⁸³Nb in the g9/2–d5/2 shell model with pairing and quadrupole forces, spin 1/2

⁸³Nb is modelled as one proton and two neutrons outside an inert ⁸⁰Zr core, in the finite basis of the orbits 0g9/2 and 1d5/2 at ε = 0 and 3 MeV. They interact only through isovector pairing of time-reversed states, with G = 0.25 MeV (so that a J = 0 pair in one orbit gains (j + ½)G), and the force −0.04 MeV·(r₁r₂/b²)² P₂(cos θ₁₂) between distinct nucleons, for oscillator orbitals of length b. Bound E, the lowest of the 8 levels with spin I = 1/2.

After allowing for any numerical error, bounds are rounded outwards (lower ones down, upper ones up). Gaps come from the printed numbers, and each set of other percentages is rounded to sum to 100%, counting any unlisted rest.

Diagonal elements of the interaction V, in MeV:
g9/2–g9/2, J = 0…9: −1.54, −0.26, −0.19, −0.10, −0.004, 0.08, 0.14, 0.14, 0.05, −0.16
g9/2–d5/2, J = 2…7: −0.23, −0.09, 0.09, 0.09, 0.22, −0.33 (T = 0) and −0.23, −0.07, 0.04, 0.20, −0.01, 0.08 (T = 1)
d5/2–d5/2, J = 0…5: −1.03, −0.18, −0.03, 0.11, 0.14, −0.10
Between J = 0 pairs in g9/2, d5/2, V ≈ [−1.54, −1.23; −1.23, −1.03].

Average over all determinants of protons (g9/2)¹, neutrons (g9/2)². Pair counts times means of the unrounded V, isospin 0 then 1, are 1.1·(−0.027) + 1.9·0.005 for g9/2–g9/2. With Σε = 0, this centroid, taken without regard to spin, is −0.02.

H is the sum over 3 pairs of V + (ε₁ + ε₂)/2, whose lowest eigenvalues, with their (J, T), are at least −1.934 (0, 1), −0.278 (1, 0), −0.209 (2, 1) and −0.161 (9, 0). So E ≥ 3·(−1.934) ≥ −5.81.

Minimizing ⟨H⟩ over two-body density matrices that obey necessary conditions gives a lower bound. Coupled to good angular momentum, the matrix has 44 entries, with ⟨I²⟩ = 3/4 and ⟨T²⟩ ≥ 3/4. D, Q and G require ⟨O†O⟩ ≥ 0 for O = aa, a†a† and a†a, and T1 and T2 require ⟨O†O + OO†⟩ ≥ 0 for a†a†a† and a†a†a, in blocks labelled by the rank and isospin of O. Where a row's optimum clearly violates a block not yet imposed, one is named.
conditions | blocks, largest size | E ≥ | gap | violated eigenvalue | time
D | 16, 3 | −4.39 | 173% | G(9, 0): −0.059 | 20 ms
DQ | 32, 3 | −4.39 | 173% | G(9, 0): −0.059 | 30 ms
DG | 36, 4 | −3.08 | 122% | T2(9/2, 1/2): −0.0054 | 40 ms
DQG | 52, 4 | −3.08 | 122% | T2(9/2, 1/2): −0.0054 | 70 ms
+T1 | 76, 16 | −3.08 | 122% | T2(9/2, 1/2): −0.0054 | 0.1 s
+T2 | 103, 50 | −2.98 | 118% | – | 0.7 s
From above, diagonalization (172 states, 40 ms) gives 0.03. So −2.98 ≤ E ≤ 0.03 MeV, with the lower bound from the +T2 row, whose own certificate isn't printed. Gaps to that upper bound are shares of 2.55 MeV, the depth of V's lowest eigenvalue.

In the trial state, the DQG certificate's squares make up its gap of 3.11 MeV (G 89%, D 11%). Of its 20 G blocks, these matter most. Listed, from unrounded values, are the lowest eigenvalue at the DQ optimum, the MeV lost if the block is dropped, its squares' value in the trial state, and the main transitions in its leading square.
block | eigenvalue | loss | value | transitions
(7, 0) | −0.06 | 0.11 | 0.89 | 53% g9/2→g9/2, 44% d5/2→g9/2
(5, 0) | −0.06 | 0.078 | 0.32 | 57% d5/2→d5/2, 39% g9/2→g9/2
(9, 0) | −0.06 | 0.076 | 0.42 | 100% g9/2→g9/2
(3, 0) | −0.04 | 0.035 | 0.86 | 69% g9/2→g9/2, 18% d5/2→g9/2, 12% d5/2→d5/2
(1, 0) | −0.02 | 0.012 | 0.03 | 85% d5/2→d5/2, 15% g9/2→g9/2
(2, 0) | −0.03 | 0.0076 | 0.06 | 92% d5/2→g9/2, 8% g9/2→d5/2
(6, 0) | −0.03 | 0.0055 | 0.09 | 93% d5/2→g9/2, 7% g9/2→d5/2

The orbits' occupations (uncertified), and the number of pairs in the fullest J = 0 isotriplet:
optimum | g9/2 | d5/2 | pairs
DQ | 2.77 | 0.23 | 2.21
DQG | 2.88 | 0.12 | 1.59
+T1 | 2.88 | 0.12 | 1.59
+T2 | 2.89 | 0.11 | 1.57
diagonalization | 2.97 | 0.03 | 0

The lowest level of each of these spins, with the same H, has these two lower bounds and upper bound:
I | DQG | +T2 | E ≤
1/2 | −3.08 | −2.98 | 0.03
3/2 | −3.09 | −2.96 | −0.02
5/2 | −3.09 | −2.93 | −0.15
7/2 | −3.08 | −2.86 | −0.27
9/2 | −3.07 | −2.77 | −2.02
11/2 | −3.04 | −2.64 | −0.45
13/2 | −2.96 | −2.47 | −0.31
These figures can't order I = 1/2, 3/2, 5/2, 7/2, 11/2 or 13/2 against I = 9/2.